Bottom of the lowest band, from local energies, in a one-dimensional lattice with a centre of inversion

A particle in the infinite continuum has H = −∇² + V, where

V = −20 C₁ + 12 C₂ + 8 C₃
C₁ = cos 3x
C₂ = cos 5x
C₃ = cos 6x

Here x is the position times the lattice's wave number b, and energies are in units of ħ²b²/2m. Bound the least energy E₀, which is measured from V's mean.

Bounds are rounded outwards (lower ones down, upper ones up). Percentages come from the printed numbers.

Term by term V ≥ −(20×1 + 12×1 + 8×1) = −40, and subdividing the cell proves V ≥ v = −25.9. To improve on E₀ ≥ −25.9, write H = (∇ + ∇S)†·(∇ + ∇S) + ε, with S real and periodic. Here ε = V + ∇²S − |∇S|² is the local energy of exp(−S). The first term is nonnegative and annihilates exp(−S), so min ε ≤ E₀ ≤ max ε (Barta).

Build S from C₁, C₂ and C₃. Each symmetrized wave C below has −∇²C = tC, so its coefficient in ∇Cᵢ·∇Cⱼ is that in CᵢCⱼ times (tᵢ + tⱼ − t)/2.

wave | t | size at most
C₁ | 9 | 1
C₂ | 25 | 1
C₃ | 36 | 1
C₄ = cos x | 1 | 1
C₅ = cos 2x | 4 | 1
C₆ = cos 8x | 64 | 1
C₇ = cos 9x | 81 | 1
C₈ = cos 10x | 100 | 1
C₉ = cos 11x | 121 | 1
C₁₀ = cos 12x | 144 | 1

C₁² = 1/2 + (1/2) C₃, so |∇C₁|² = 9/2 − (9/2) C₃
C₁C₂ = (1/2) C₅ + (1/2) C₆, so ∇C₁·∇C₂ = (15/2) C₅ − (15/2) C₆
C₁C₃ = (1/2) C₁ + (1/2) C₇, so ∇C₁·∇C₃ = 9 C₁ − 9 C₇
C₂² = 1/2 + (1/2) C₈, so |∇C₂|² = 25/2 − (25/2) C₈
C₂C₃ = (1/2) C₄ + (1/2) C₉, so ∇C₂·∇C₃ = 15 C₄ − 15 C₉
C₃² = 1/2 + (1/2) C₁₀, so |∇C₃|² = 18 − 18 C₁₀

For S = s₁C₁ + s₂C₂ + s₃C₃, ε has mean −4.5 s₁² − 12.5 s₂² − 18 s₃², and its terms include C₁ times −20 − 9 s₁ − 18 s₁s₃, C₂ times 12 − 25 s₂ and C₃ times 8 − 36 s₃ + 4.5 s₁².

The coefficients −20/9, 0.48 and 2/9 would make ∇²S cancel V. Tuned for a term-by-term estimate, S = −0.64 C₁ + 0.27 C₃ gives
ε = −3.1554 − 11.1296 C₁ + 12 C₂ + 0.1232 C₃ − 3.1104 C₇ + 1.3122 C₁₀.
The waves add up to at most 27.68 in size, so E₀ ≥ −30.9, which is no better than v.

Tuned for the true minimum, S = −0.58 C₁ + 0.33 C₂ + 0.14 C₃ gives
ε = −3.22785 − 13.3184 C₁ + 3.75 C₂ + 4.4738 C₃ − 1.386 C₄ + 2.871 C₅ − 2.871 C₆ − 1.4616 C₇ + 1.36125 C₈ + 1.386 C₉ + 0.3528 C₁₀.
Subdivision proves −15.8 ≤ ε ≤ 20 everywhere.

Since min ε is concave in S, it can be maximized numerically, and then proved by subdivision. The listed waves join S in order of their terms' sizes in the last ε above. The shortfall is measured from the upper end of −13.7128 ≤ E₀ ≤ −13.7127, which Ritz's method and a Schur complement give in 54 fully symmetric functions (the ground state is positive, so it has that symmetry).

waves in S | rounded coefficients of C₁, C₂, C₃ | E₀ ≥ | relative shortfall | time
C₁, C₂ and C₃ | −0.58, 0.32, 0.13 | −15.7 | 14% | 11 ms
+ C₅, C₆ | −0.94, 0.15, 0.11 | −14.25 | 3.9% | 29 ms
+ C₄, C₇, C₉ | −1.0, 0.11, 0.18 | −13.86 | 1.1% | 37 ms
+ C₈, C₁₀ | −1.0, 0.11, 0.20 | −13.774 | 0.45% | 24 ms

Second-order perturbation theory gives −20²×(1/2)/9 − 12²×(1/2)/25 − 8²×(1/2)/36 ≈ −25.99, which is provably too low, by about 90% of |E₀|.

Scale V by λ, and compare the first row's bound and relative shortfall with those of the Schur complement on the 7 functions of least t, which lowers λV among the rest to a floor proved afresh for each λ. Barta's bounds use the unrounded coefficients.

λ | E₀ at most | floor of λV | rounded coefficients in S | Barta | Schur
0.25 | −1.4158 | −6.47 | −0.39, 0.091, 0.065 | −2.35 (66%) | −1.4171 (0.092%)
1 | −13.7127 | −25.9 | −0.58, 0.32, 0.13 | −15.7 (14%) | −14.04 (2.4%)
4 | −77.2 | −104 | −0.73, 0.86, 0.25 | −79.9 (3.5%) | −94.3 (22%)
16 | −359.5 | −414 | −1.1, 2.0, 0.49 | −362.4 (0.81%) | −485 (35%)

Barta's bound is the higher only at λ = 4 and 16.